Counting the vibrational levels of ¹³⁸Ba²⁺–⁸⁴Kr

Let ρ = r/(3.3 Å) > 0 be the scaled separation in ¹³⁸Ba²⁺–⁸⁴Kr, and u = 1/ρ. Without rotation, in cm⁻¹,

H = −B d²/dρ² + V, B = 0.02967, V = −5960u⁴ + 12540u⁶ − 57520u⁸ + 83000u¹⁰ − 45840u¹² + 9080u¹⁴.

B belongs to the reduced mass 52.17 daltons. V was fitted to counterpoise-corrected CCSD(T) energies in a diffuse triple-zeta basis from 2.7 to 7.3 Å (rms error 0.2% of the depth), so its coefficients are not the true long-range constants. The rounded numbers define H, whose continuum starts at 0.

Bound the number N of negative eigenvalues, and the scattering length of this model. All claims are about this model, not about experiment.

Bounds on the scattering length, and figures marked "at least" or "at most", are rounded outwards (lower ones down, upper ones up).

The substitution ψ(ρ) = ρφ(u) turns ⟨H⟩/B into ∫(φ′² + qφ²)du, where bound states have φ(0) = 0, and

q = V/(Bu⁴) ≈ −200900 + 422600u² − 1939000u⁴ + 2797000u⁶ − 1545000u⁸ + 306000u¹⁰.

The long tail is now a finite well, since q ≥ 0 beyond u ≈ 1.20841. Bargmann's bound is the integral of u|q| over that well, about 146665.6 − 225309.28 + 1006094.35 − 1589969.26 + 1025828.53 − 247265.95 = 116043.99, so, with a margin for that end point, N ≤ 116044.

The curve Au⁶ − Cu⁴ is solvable at zero energy, by u·exp(−√(A/B)u²/2) times Laguerre polynomials, and gains a level each time C/√(AB) passes 3, 7, 11, …. It lies under V for A = 6300 and C = 11150, as 5190 + 6240u² − 57520u⁴ + 83000u⁶ − 45840u⁸ + 9080u¹⁰ ≥ 0. Then C/√(AB) = 815.54, so N ≤ 204.

By Sturm's oscillation theorem, N is the number of nodes of the solution of φ″ = qφ that decays into the repulsive wall; it need not vanish at u = 0. Enclose q between staircases and integrate from a point beyond which q ≥ 0. The higher staircase, started with φ = 0, raises H and can only lose nodes. The lower one, started with φ′ = 0, can only gain them. On 8 steps of 0.16, with the phase 0.16√(−q) of each step in units of π:

u | q at most | phase | nodes so far | q at least | phase | nodes so far
1.28 to 1.12 | 71000 | – | 0 | −75000 | 13.95 | 14
1.12 to 0.96 | −74000 | 13.85 | 14 | −180000 | 21.61 | 36
0.96 to 0.8 | −179000 | 21.55 | 35 | −218000 | 23.78 | 59
0.8 to 0.64 | −200000 | 22.78 | 58 | −218000 | 23.78 | 83
0.64 to 0.48 | −176000 | 21.37 | 79 | −201000 | 22.83 | 106
0.48 to 0.32 | −172000 | 21.12 | 100 | −177000 | 21.43 | 127
0.32 to 0.16 | −175000 | 21.31 | 122 | −192000 | 22.32 | 150
0.16 to 0 | −191000 | 22.26 | 144 | −201000 | 22.83 | 173

These staircases give 144 ≤ N ≤ 173. Once the two counts agree, no level crosses zero between the staircases, and the scattering length −3.3φ′(0)/φ(0) Å lies between theirs. Starting from u = 1.3:

steps | N | scattering length (Å) | time
16 | 149 to 164 | no bound | 100 ms
64 | 155 to 159 | no bound | 400 ms
256 | 157 to 158 | no bound | 30 ms
1024 | 157 | [−33951, −1293] | 100 ms
4096 | 157 | [−3965, −2474] | 600 ms
16384 | 157 | [−3261, −2911] | 2.1 s
65536 | 157 | [−3122, −3035] | 8.4 s

So ¹³⁸Ba²⁺–⁸⁴Kr has exactly 157 vibrational levels in this model. Bargmann's integral is 739 times that, and the solvable curve has 47 too many. The semiclassical count, the integer part of ∫√(−q)du/π + 1/4 = 157.858, is right. Gribakin and Flambaum's estimate of the length is −1479.03 tan 157.3575186π = −3080.5 Å, which is not excluded. Some other isotopes, with 65536 steps:

pair | B | semiclassical | N | scattering length (Å)
¹³⁶Ba²⁺–⁸²Kr | 0.03029 | 156.24 | 156 | [1580, 1616]
¹³⁸Ba²⁺–⁸²Kr | 0.03012 | 156.68 | 156 | [−915, −892]
¹³⁷Ba²⁺–⁸⁶Kr | 0.02932 | 158.80 | 158 | [−2009, −1963]
¹³⁸Ba²⁺–⁸⁶Kr | 0.02925 | 158.99 | 158 | [−35599, −28158]

Gaps and ratios use the printed bounds unless stated. Intermediate decimals and uncertified values are each rounded from full precision.